Searching for the best lower bound from a fixed number of operators: one C–C σ bond and two C–N π bonds of acrylonitrile with its C2–C3 bond stretched to 1.65 Å

Acrylonitrile (C₃H₃N, SMILES C=CC#N, with its heavy atoms numbered from the left), with its C2–C3 bond stretched from 1.41 to 1.65 Å. It lies in the xy plane. Bond lengths in Å: C3–N 1.15. We keep 6 electrons in 6 atom-centred combinations of RHF/6-31G orbitals, and freeze the other 22. They are 1 = sp(C2→C3), 2 = sp(C3→C2), 3 = p(C3), 4 = p(N), 5 = pz(C3), 6 = pz(N).

Let a_p and b_p remove an up and a down electron from orbital p, and E_pq = a_p†a_q + b_p†b_q. Then H = Σ h_pq E_pq + ½ Σ (pq|rs) (E_pq E_rs − δ_qr E_ps) is defined by these rounded integrals, with h_pq = h_qp and (pq|rs) = (qp|rs) = (rs|pq). Any others are set to zero. That can drop small repulsion integrals. With that and the rounding, this H is only a model of the active space. Energies are in millihartree.
h11 = −1968, h22 = −2788, h33 = −2590, h44 = −2403, h55 = −2577, h66 = −2399, h12 = −377, h13 = −2, h24 = 1, h34 = −161, h56 = −165
(11|11) = 779, (11|22) = 467, (11|33) = 352, (11|44) = 209, (11|55) = 353, (11|66) = 211, (22|22) = 796, (22|33) = 620, (22|44) = 321, (22|55) = 618, (22|66) = 321, (33|33) = 639, (33|44) = 374, (33|55) = 569, (33|66) = 364, (44|44) = 752, (44|55) = 363, (44|66) = 671, (55|55) = 634, (55|66) = 372, (66|66) = 745
(12|12) = 11, (13|13) = 2, (15|15) = 2, (23|23) = 86, (24|24) = 2, (25|25) = 86, (26|26) = 2, (34|34) = 6, (35|35) = 34, (46|46) = 39, (56|56) = 6
(11|12) = −8, (11|34) = −9, (11|56) = −10, (22|12) = 5, (22|13) = 2, (22|34) = −19, (22|56) = −18, (33|12) = −2, (33|34) = −9, (33|56) = −8, (44|12) = −2, (44|34) = −15, (44|56) = −13, (55|12) = −2, (55|34) = −9, (55|56) = −8, (66|12) = −2, (66|34) = −14, (66|56) = −14
(13|23) = 3, (15|25) = 3, (16|25) = 2, (23|24) = −10, (25|26) = −9, (34|56) = 4, (35|46) = 5

E₀ is the lowest energy of this finite-basis H for 6 electrons with total spin 0. ⟨H⟩ is linear in the moments γ_pq = ⟨E_pq⟩ and Γ(pq|rs) = ⟨E_pq E_rs⟩ − δ_qr γ_ps, the spin-free one- and two-electron reduced density matrices (RDMs). As H is real, we can take the state to be real, with γ_pq = γ_qp and Γ(pq|rs) = Γ(rs|pq) = Γ(qp|sr). Minimizing ⟨H⟩ over all values of the moments that meet a chosen set of necessary conditions is a semidefinite program, and gives a lower bound (the variational 2-RDM method, or bootstrap).

Our operators are the excitations E_pq, the triplet excitations M_pq = √6 b_p†a_q, the singlet pairs S_pq = b_q a_p + b_p a_q, the triplet pairs T_pq = √6 a_q a_p, the hole pairs S† and T†, and c_p = √2 a_p and c†. The square roots only clear fractions. Averaging a state over all directions of its spin leaves γ and Γ unchanged, so we always do so, for trial states too. Then γ and Γ determine the averages of our operators' products. Normal ordering gives
⟨E_pq†E_rs⟩ = δ_pr γ_qs + Γ(qp|rs)
⟨M_pq†M_rs⟩ = 3δ_pr γ_qs − Γ(qp|rs) − 2Γ(qs|rp)
⟨S_pq†S_rs⟩ = Γ(pr|qs) + Γ(ps|qr)
For holes, add 2δ_pq w_rs + 2δ_rs w_pq − δ_ps w_rq − δ_rq w_ps to each Γ(pq|rs), where w = δ − γ.

The N-representability conditions that we impose are:
- Sum rules, two for the number of electrons and one for the total spin: Σ γ_pp = 6, Σ_r Γ(pq|rr) = 5γ_pq and Σ_r Γ(pr|rq) = −γ_pq.
- Box bounds: 0 ≤ γ_pp ≤ 2, 0 ≤ Γ(pp|qq) ≤ 4, and any other γ is within ±1 and Γ within ±2.
- ⟨A†A⟩ ≥ 0 for each single operator A above.
- The square O†O has ⟨O†O⟩ ≥ 0 for every real combination O of the operators in a chosen basis, so that their moment matrix ⟨A†B⟩ is positive semidefinite. It has a block for each type of operator, and the constant 1 counts as type E. Complete blocks give the P (S, T), Q (S†, T†) and G (E, M) conditions.

This H is small enough to diagonalize, so we do that first. To make a trial state, we take the main kets of the exact lowest state, and optimize and round their amplitudes. This trial state, which we don't normalize, gives an upper bound. In its kets, pq creates the singlet pair a_p†b_q† + a_q†b_p†, and pp creates a_p†b_p†.
ψ = 50|22 34 56⟩ + 48|12 34 56⟩ + 42|12 34 66⟩ + 42|22 34 66⟩ + 41|12 44 56⟩ + 41|22 44 56⟩ + 40|12 33 66⟩ + 39|12 44 55⟩ + 39|22 33 66⟩ + 38|22 44 55⟩ + 37|11 34 56⟩ + 34|12 34 55⟩ + 32|12 33 56⟩ + 29|22 33 56⟩ + 29|22 34 55⟩ + 28|11 33 66⟩ + 27|11 44 55⟩ + 26|11 34 66⟩ + 26|11 44 56⟩ + 24|11 33 56⟩ + 24|11 34 55⟩ + 24|22 44 66⟩ + 22|12 44 66⟩ + 14|12 33 55⟩ + 13|11 44 66⟩ + 12|22 33 55⟩ + 11|11 33 55⟩ + 4|13 26 45⟩ + 4|15 24 36⟩ + 4|22 35 46⟩ + 3|11 35 46⟩ + 3|14 23 66⟩ + 3|16 25 44⟩ + 2|14 23 55⟩
Its energy is U ≈ −9930.650, and its correlation energy, counted from the determinant of its most occupied natural orbitals, is 102. The orbitals hold 0.87, 1.13, 0.94, 1.06, 0.93 and 1.07 electrons. By the gap we mean U minus the lower bound, and by a gain or loss a rise or fall of the lower bound. We also solve with complete blocks beforehand, and use that bound and E₀ to judge our progress and decide when to stop.

We start with the operators that act only within orbitals {1, 2, 5, 6} or {3, 4}:
Complete blocks: c, c†
Block E: all but E13, E14, E23, E24, E31, E32, E35, E36, E41, E42, E45, E46, E53, E54, E63 and E64
Block M: all but M13, M14, M23, M24, M31, M32, M35, M36, M41, M42, M45, M46, M53, M54, M63 and M64
Block S: all but S13, S14, S23, S24, S35, S36, S45 and S46
Block S†: all but S13†, S14†, S23†, S24†, S35†, S36†, S45† and S46†
Block T: T12, T15, T16, T25, T26, T34, T56
Block T†: T12†, T15†, T16†, T25†, T26†, T34†, T56†
The bound is then −9963.1.

We may add 12 operators, and want the smallest gap. We first choose them greedily. At each step we look for single operators or small groups that would rule out the current minimizer, and shortlist them, mainly by cheap estimates that use ψ. We try each candidate by solving again, and keep the one that raises the bound most per operator. Those that we show or work through are picked afterwards: the winner, and a sample that favours large gains and violations. Choices are made before rounding, and ties or very near ties are broken arbitrarily. Gains, losses and computed bounds follow from the rounded gaps, so a very small gain or loss shows as zero. Moments, matrix entries, weights and other diagnostics are each rounded from unrounded values, so they can disagree in the last digits, or show as zero when small. Numbers are computed in floating point unless they are called proved. Proved bounds are rounded outwards, and the windows between them come from the printed numbers, as do percentages. By the minimizer we mean the optimal moments, taken near their analytic centre if they aren't unique.

The dual solution is a certificate: it writes ⟨H⟩ as the bound plus nonnegative terms, such as weighted squares. A term's slack is its value in ψ, so the slacks add up to the gap and show where the bound, or ψ, falls short. In a tight certificate, an operator's square can therefore have a large weight only if the operator nearly annihilates ψ. A certificate's split into squares isn't unique, so squares that we quote in different places can come from different splits. If a square averages to −v at the minimizer, forcing it up to zero should raise the bound by about kv²/2, where k is its stiffness. A new operator often gains more than that, since it allows other squares too. One extra solve gives the stiffness of every square: 1/k = gᵀ(∇²Φ)⁻¹g, where g is the gradient of that average with respect to the independent moments, and Φ = −μ Σ log det is the interior-point solver's barrier, summed over the blocks and scalar inequalities, at the central path's point with μ = gap/200.

Step 1. The gap is 32.4. We try 28 candidates, and show 12.
Terms with most slack, taking at most one from each block: 4.0(2 + Γ(13|22)) has 8; the square of M66 + 0.91 M11 + 0.76 M33 + 0.64 M21 + … with weight 63 has 3.8; the square of S12† + 0.82 S22† + 0.46 S11† + 0.27 S56† + … with weight 56 has 2.9.
(a) The minimizer has Γ(13|22) = −2 (0.00 in ψ; coefficient 4 in ⟨H⟩, counting every term with this moment). For A = S23† and B = S12†,
⟨A†A⟩ = 2 − γ22 − γ33 + Γ(22|33) + Γ(23|32) = 0.34
⟨A†B⟩ = −γ13 + Γ(12|23) + Γ(13|22) = −2.57, ⟨B†B⟩ = 2 − γ11 − γ22 + Γ(11|22) + Γ(12|21) = 1.19
So O = A + 0.8B has ⟨O†O⟩ = −3.0, against 1.2 in ψ.
Adding S23† would give the enlarged matrix the lowest eigenvalue −2.1, whose eigenvector's square has stiffness 0.073, which suggests a gain of 0.2. It gains 0.0. The new minimizer satisfies this square mainly by moving Γ(12|23) from −0.32 to 1.79.
(b) The minimizer has Γ(13|22) = −2 (0.00 in ψ; coefficient 4 in ⟨H⟩), γ22 = 1.13, Γ(11|22) = 0.60, Γ(12|21) = 0.60, Γ(12|23) = −0.32, Γ(22|33) = 1.04 and Γ(23|32) = −0.63. For O = M12 − M32,
⟨O†O⟩ = [3γ22 − 2Γ(11|22) − Γ(12|21)] + [3γ22 − 2Γ(22|33) − Γ(23|32)] + 2[Γ(12|23) + 2Γ(13|22)] = 1.59 + 1.94 − 8.64 = −5.11, against 3.5 in ψ.
Adding M32 would give eigenvalue −3.1 and stiffness 0.058, so we expect 0.3. It gains 0.4. The new minimizer satisfies this square mainly by moving Γ(12|23) from −0.32 to 2.
(c) The minimizer has γ11 = 0.87, γ66 = 1.07, Γ(13|31) = −0.31, Γ(13|66) = 0.75, Γ(22|22) = 0.53, Γ(22|66) = 1.23 and Γ(66|66) = 0.43. For O = E31 + 0.8 E22 − 0.6 E66,
⟨O†O⟩ = [γ11 + Γ(13|31)] + 0.64[γ22 + Γ(22|22)] + 0.36[γ66 + Γ(66|66)] + 1.6Γ(13|22) − 1.2Γ(13|66) − 0.96Γ(22|66) = 0.56 + 1.06 + 0.54 − 3.20 − 0.90 − 1.18 = −3.12, against 0.94 in ψ.
Adding E31 would give eigenvalue −2.2 and stiffness 1.2, so we expect 2.9. It gains 7.3.
Gains from other candidates: E13 → 7.2; E23, E24 and E42 → 1.0; E24, E41 and E42 → 1.0; E24 and E42 → 1.0; M23 → 3.1; M31 → 0.0; S36 → 0.0; S13† → 0.0; T23† → 1.1.
We keep E31, which moves an electron from sp(C2→C3) to p(C3). The new certificate has E31 in the square of E22 + 0.85 E31 − 1.27, with weight 2.3, and its cross terms with E31 supply all of the coefficient 4 of Γ(13|22) in ⟨H⟩.

Step 2. The gap is 25.10. We try 29 candidates, and show 9.
The off-diagonal moments that lower the minimizer's energy most, relative to ψ, are Γ(46|64) = −0.73 (−0.56 in ψ; coefficient 39 in ⟨H⟩), Γ(35|53) = −0.61 (−0.44 in ψ; coefficient 34 in ⟨H⟩) and Γ(23|32) = −0.63 (−0.57 in ψ; coefficient 86 in ⟨H⟩).
The minimizer has Γ(11|13) = 0.60 (0.00 in ψ; coefficient 0 in ⟨H⟩), Γ(11|11) = 0.27, Γ(11|33) = 0.84 and Γ(13|31) = −0.31. For O = S11 − S13,
⟨O†O⟩ = 2Γ(11|11) + [Γ(11|33) + Γ(13|31)] − 4Γ(11|13) = 0.54 + 0.53 − 2.40 = −1.33, against 1.0 in ψ.
Adding S13 would give eigenvalue −1.0 and stiffness 0.32, so we expect 0.16. It gains 0.54.
Other candidates:
add | lowest eigenvector of the enlarged matrix | eigenvalue −v | eigenvector's square in ψ | k | kv²/2 | gain
E13 | 0.6 E13 − 0.5 E11 − 0.4 E21 + 0.3 E22 + … | −0.83 | 0.22 | 12 | 4.1 | 1.76
M13 | 0.6 M21 + 0.6 M13 + 0.4 M11 − 0.2 M22 + … | −2.2 | 0.59 | 0.28 | 0.68 | 1.46
M23 | 0.7 M21 − 0.5 M23 + 0.4 M11 + 0.1 M43 + … | −0.94 | 0.38 | 0.079 | 0.03 | 0.00
M31 | 0.7 M31 + 0.5 M12 + 0.3 M11 + 0.2 M22 + … | −1.5 | 0.91 | 0.062 | 0.07 | 0.41
S23† | 0.7 S23† − 0.6 S11† + 0.3 S22† − 0.07 S33† + … | −1.0 | 0.41 | 0.11 | 0.06 | 0.57
T13†, T14† | 0.8 T12† − 0.5 T14† − 0.4 T13† + … | −0.36 | 0.050 | 0.055 | <0.01 | 0.00
T14† | 0.9 T12† − 0.4 T34† − 0.2 T14† − 0.05 T56† | −0.073 | 0.075 | 0.28 | <0.01 | 0.00
T23† | 0.8 T12† − 0.5 T34† − 0.4 T23† + … | −0.25 | 0.19 | 0.15 | <0.01 | 0.00
We keep E13, which moves an electron from p(C3) to sp(C2→C3).

Step 3. The gap is 23.34. We try 34 candidates, and show 13.
(a) The minimizer has Γ(34|56) = 0.45 (0.71 in ψ; coefficient 8 in ⟨H⟩) and Γ(46|64) = −0.73 (−0.56 in ψ; coefficient 39 in ⟨H⟩). For A = S46†, B = S35†, C = S36† and D = S45†,
⟨A†A⟩ = 2 − γ44 − γ66 + Γ(44|66) + Γ(46|64) = 0.15
⟨A†B⟩ = Γ(34|56) + Γ(36|54) = 0.08, ⟨B†B⟩ = 2 − γ33 − γ55 + Γ(33|55) + Γ(35|53) = 0.28
⟨A†C⟩ = −γ34 + Γ(34|66) + Γ(36|64) = −0.41, ⟨B†C⟩ = −γ56 + Γ(33|56) + Γ(35|63) = −0.49, ⟨C†C⟩ = 2 − γ33 − γ66 + Γ(33|66) + Γ(36|63) = 0.78
⟨A†D⟩ = −γ56 + Γ(44|56) + Γ(45|64) = −0.41, ⟨B†D⟩ = −γ34 + Γ(34|55) + Γ(35|54) = −0.50, ⟨C†D⟩ = Γ(34|65) + Γ(35|64) = 0.54, ⟨D†D⟩ = 2 − γ44 − γ55 + Γ(44|55) + Γ(45|54) = 0.79
So O = A + 0.9B + 0.6C + 0.6D has ⟨O†O⟩ = −0.58, against 0.057 in ψ.
Adding S35†, S36†, S45† and S46† would give eigenvalue −0.24 and stiffness 1.2, so we expect 0.03. They gain 4.31.
(b) The minimizer has γ23 = 0.14 (0.00 in ψ; coefficient 0 in ⟨H⟩) and Γ(22|23) = 0.08 (0.00 in ψ; coefficient 0 in ⟨H⟩). For A = E21, B = E22 and C = E23,
⟨A†A⟩ = γ11 + Γ(12|21) = 1.460
⟨A†B⟩ = γ12 + Γ(12|22) = 1.520, ⟨B†B⟩ = γ22 + Γ(22|22) = 1.669
⟨A†C⟩ = γ13 + Γ(12|23) = −0.005, ⟨B†C⟩ = γ23 + Γ(22|23) = 0.222, ⟨C†C⟩ = γ33 + Γ(23|32) = 0.31
So O = A − B + 0.6C has ⟨O†O⟩ = −0.072, against 0.20 in ψ.
Adding E23 would give eigenvalue −0.22 and stiffness 0.14, so we expect less than 0.01. It gains 0.03.
Gains from other candidates: E14, E23 and E24 → 1.23; E14, E23, E24 and E32 → 1.41; E23, E24 and E32 → 0.69; E32 → 0.00; M13 and M23 → 0.00; M31 → 0.01; M42 → 0.00; M53, M54, M63 and M64 → 2.32; S46† → 0.00; T13 → 0.00; T35, T36, T45 and T46 → 1.07.
We keep S35†, S36†, S45† and S46†. The operator S45† + 1.1 S46† puts an electron into the bonding combination of pz(C3) and pz(N), φ5 + 1.1φ6 (where φ_p is orbital p), which already holds 1.94 electrons. So its square averages to only 0.066 in ψ, against 0.61 for S45† alone. The new certificate has S45† in the square of S46† + 0.64 S35† + 0.6 S45† + 0.48 S36†, with weight 22.

Step 4. The gap is 19.03. We try 31 candidates, and show 10.
The minimizer has Γ(13|43) = −0.18 (0.00 in ψ; coefficient 0 in ⟨H⟩). For A = S14, B = S33, C = S13 and D = S34,
⟨A†A⟩ = Γ(11|44) + Γ(14|41) = 0.33
⟨A†B⟩ = 2Γ(13|43) = −0.36, ⟨B†B⟩ = 2Γ(33|33) = 0.62
⟨A†C⟩ = Γ(11|34) + Γ(13|41) = 0.39, ⟨B†C⟩ = 2Γ(13|33) = −0.03, ⟨C†C⟩ = Γ(11|33) + Γ(13|31) = 0.54
⟨A†D⟩ = Γ(13|44) + Γ(14|43) = 0.00, ⟨B†D⟩ = 2Γ(33|34) = 0.84, ⟨C†D⟩ = Γ(13|34) + Γ(14|33) = −0.26, ⟨D†D⟩ = Γ(33|44) + Γ(34|43) = 1.27
So O = A + B − 0.7C − 0.6D has ⟨O†O⟩ = −0.78, against 0.11 in ψ.
Adding S13 and S14 would give eigenvalue −0.30 and stiffness 0.16, so we expect 0.01. They gain 0.04, though neither helps alone.
Other candidates:
add | eigenvector | −v | in ψ | k | kv²/2 | gain
E14, E23, E24, E41 | 0.4 E23 − 0.4 E14 − 0.3 E55 − 0.3 E41 + … | −0.46 | 0.11 | 0.094 | 0.01 | 2.38
E32 | 0.6 E32 − 0.4 E31 + 0.3 E12 − 0.3 E33 + … | −0.16 | 0.066 | 0.10 | <0.01 | 0.02
M13 | 0.5 M34 + 0.5 M12 + 0.5 M43 − 0.4 M13 + … | −0.29 | 0.31 | 0.052 | <0.01 | 0.07
M13, M14 | 0.6 M13 − 0.4 M34 − 0.4 M14 − 0.3 M12 + … | −0.63 | 0.10 | 0.018 | <0.01 | 0.08
M13, M23 | 0.5 M13 + 0.5 M23 − 0.4 M34 − 0.3 M12 + … | −0.66 | 0.074 | 0.012 | <0.01 | 0.08
M31 | 0.6 M43 − 0.4 M21 − 0.4 M31 − 0.3 M11 + … | −0.23 | 0.23 | 0.12 | <0.01 | 0.09
M31, M42 | 0.6 M43 − 0.5 M31 − 0.4 M42 + 0.2 M12 + … | −0.62 | 0.095 | 0.018 | <0.01 | 0.09
S14 | 0.7 S33 + 0.5 S14 − 0.4 S34 + 0.1 S55 + … | −0.17 | 0.16 | 0.16 | <0.01 | 0.00
S14† | 0.6 S14† + 0.5 S33† − 0.5 S44† − 0.4 S11† + … | −0.33 | 0.20 | 0.057 | <0.01 | 0.00
We keep E14, E23, E24 and E41. The operator E14 + 1.1 E24 puts an electron into the bonding combination of sp(C2→C3) and sp(C3→C2), φ1 + 1.1φ2, which already holds 1.98 electrons. So its square averages to only 0.027 in ψ, against 0.57 for E14 alone. The new certificate has E14 in the square of E14 + 0.65 E24 − 0.23 E13 + 0.21 E23 + …, with weight 86.

With 10 operators added, the bound is −9947.30 and the gap is 16.65. We stop here, because the gap is already small enough. From now on we allow only 10 operators, instead of 12.

Later choices can make earlier ones redundant, so we next try swaps. We take out each of the added operators in turn, try up to 20 likely others in its place, and list the best of them. For up to seven rounds we make the best swap, unless it gains very little. After the first round, a table may show only the best swap and a random sample of the others.

Swap 1. The gap is 16.65.
Terms with most slack: the square of E22 + 0.93 E55 + 0.91 E33 − 3.61 + … with weight 387 has 2.0; the square of S12† + 0.66 S11† + 0.55 S22† + 0.36 S56† + … with weight 48 has 1.8.
Off the diagonal, the energy is lowered most by Γ(46|64) = −0.63 (−0.56 in ψ; coefficient 39 in ⟨H⟩), Γ(46|46) = −0.07 (0.00 in ψ; coefficient 39 in ⟨H⟩) and Γ(35|53) = −0.51 (−0.44 in ψ; coefficient 34 in ⟨H⟩).
take out | gap without it | put in | gap then
E13 | 19.22 | E42 | 17.89
E14 | 18.48 | E32 | 17.37
E23 | 18.23 | E32 | 16.53
E24 | 18.09 | E42 | 17.56
E31 | 17.70 | E32 | 16.67
E41 | 17.23 | E32 | 16.84
S35† | 17.37 | E42 | 17.01
S36† | 17.29 | E32 | 16.99
S45† | 17.51 | E42 | 17.18
S46† | 18.48 | E32 | 18.14
Without E23, the minimizer has Γ(23|66) = 0.15 (0.00 in ψ; coefficient 0 in ⟨H⟩) and Γ(14|41) = −0.54 (−0.49 in ψ; coefficient 0 in ⟨H⟩). For A = E41, B = E32, C = E65 and D = E66,
⟨A†A⟩ = γ11 + Γ(14|41) = 0.33
⟨A†B⟩ = Γ(14|32) = −0.457, ⟨B†B⟩ = γ22 + Γ(23|32) = 0.51
⟨A†C⟩ = Γ(14|65) = −0.01, ⟨B†C⟩ = Γ(23|65) = −0.03, ⟨C†C⟩ = γ55 + Γ(56|65) = 1.56
⟨A†D⟩ = Γ(14|66) = −0.01, ⟨B†D⟩ = Γ(23|66) = 0.15, ⟨C†D⟩ = γ56 + Γ(56|66) = 1.42, ⟨D†D⟩ = γ66 + Γ(66|66) = 1.51
So O = A + 0.9B + 0.4C − 0.4D has ⟨O†O⟩ = −0.17, against 0.067 in ψ.
We swap E23 for E32.

Swap 2. The gap is 16.53.
Slack in each block or other part of the certificate, leaving out any that rounds to zero: E 6.0, M 3.4, S 1.8, S† 4.7, T 0.3, T† 0.3.
take out | gap without it | put in | gap then
E13 | 18.94 | E42 | 17.15
E14 | 18.83 | E42 | 17.28
E24 | 18.68 | E42 | 17.25
E31 | 17.39 | E23 | 16.67
E32 | 18.23 | E23 | 16.65
E41 | 17.94 | E23 | 16.84
S35† | 17.28 | E42 | 17.03
S36† | 17.20 | E42 | 16.87
S45† | 17.60 | E42 | 17.14
S46† | 19.27 | E23 | 18.14
These swaps would gain very little, if anything, so we stop.

A greedy search favours the blocks that it has already opened. So for each block that lacks more than 6 operators at the start, we also try filling it first, and using the others only once it stops gaining. In both stages we undo any last steps that gain little per operator. These are the operators picked, with the gap after each:
Block E first: E31 → 25.10; E13 → 23.34; E14, E23 and E24 → 22.11; E35, E36, E45 and E64 → 19.67; E46 → 17.55.
Block M first: M23 → 29.27; M31 → 27.14; M32 → 23.81; M13 → 23.16; M36, M45 and M46 → 21.30; M63 → 20.47; E53 and E64 → 19.03.
Block S first: S13 → 32.4; S23 → 32.4; S35 and S36 → 30.5; S46 → 28.63; S45 → 28.13; S24 → 27.94; S14 → 27.20; E13 → 19.18; E31 → 18.55.
Block S† first: S13† → 32.4; S36† → 32.4; S46† → 30.6; S45† → 28.71; S35† → 28.09; S23† → 28.08; S24† → 27.99; S14† → 27.15; E31 → 18.84; E13 → 18.55.
Block T first: we find no operator or small group in it that is worth adding.
Block T† first: T23† → 31.3; S23 → 24.72; M32 → 23.53.
We also try a beam search, with a tighter shortlist. It extends each basis by only its most promising candidates, and keeps the best four such bases of each size, counting those with equal gaps as one. It ends with the same operators as the greedy search.

We can also work downwards, by completing blocks and then repeatedly dropping the new operators that the certificate needs least, until few enough are left:
blocks completed | new operators | gap with them all | left after pruning | gap
E | 16 | 12.10 | E13, E14, E23, E35, E36, E45, E46, E54, E63, E64 | 17.22
all | 64 | 10.11 | E13, E14, E23, E35, E36, E45, E46, E54, E63, E64 | 17.22
We also try completing block M, but even that doesn't beat the greedy choice, so we don't prune it.

The best choice that we kept is E13, E14, E24, E31, E32, E41, S35†, S36†, S45† and S46†, with a gap of 16.53 against the greedy 16.65. It has 9 operators in common with the greedy choice.

Completing every block, which gives all of P, Q and G, would leave a gap of 10.11. Adding the T1 and T2 conditions as well, ⟨O†O + OO†⟩ ≥ 0 for every cubic O, would leave 3.03.

The sum-of-squares certificate for the conditions that we chose, rounded to rational numbers and verified in exact arithmetic, proves E₀ ≥ −9947.18. These are some of its main squares:
weight | operator | slack
594 | E11 + 0.82 E22 + 0.62 E55 − 3.27 + … | 1.0
283 | E66 − 0.34 E65 + 0.29 E56 − 1.6 + … | 0.8
171 | E55 + 0.91 E33 + 0.77 E22 − 2.64 + … | 1.2
98 | M11 + 0.72 M21 + 0.57 M33 − 0.54 M12 + … | 0.7
53 | S12† + 0.75 S11† + 0.4 S22† + 0.2 S44† + … | 1.3
34 | M66 + 0.58 M43 + 0.5 M55 − 0.4 M44 + … | 1.1
The sum E11 + E22 counts the electrons in sp(C2→C3) and sp(C3→C2) together, and that number fluctuates much less than its parts: its variance is 0 in ψ, against 0.40 for E11 alone.
The operator E66 − 1.1 E65 takes an electron from the antibonding combination of pz(N) and pz(C3), φ6 − 1.1φ5, which holds only 0.06 electrons. So its square averages to only 0.21 in ψ, against 1.5 for E66 alone.
The operator M11 − 0.9 M12 takes an electron from the antibonding combination of sp(C2→C3) and sp(C3→C2), φ1 − 0.9φ2, which holds only 0.02 electrons. So its square averages to only 0.045 in ψ, against 1.8 for M11 alone.

With the trial state, we have proved −9947.18 ≤ E₀ ≤ −9930.65, a window of 16.53, or 16% of ψ's correlation energy. Our earlier diagonalization gave E₀ ≈ −9932.83, so the lower bound is off by 14.35 and the upper by 2.18.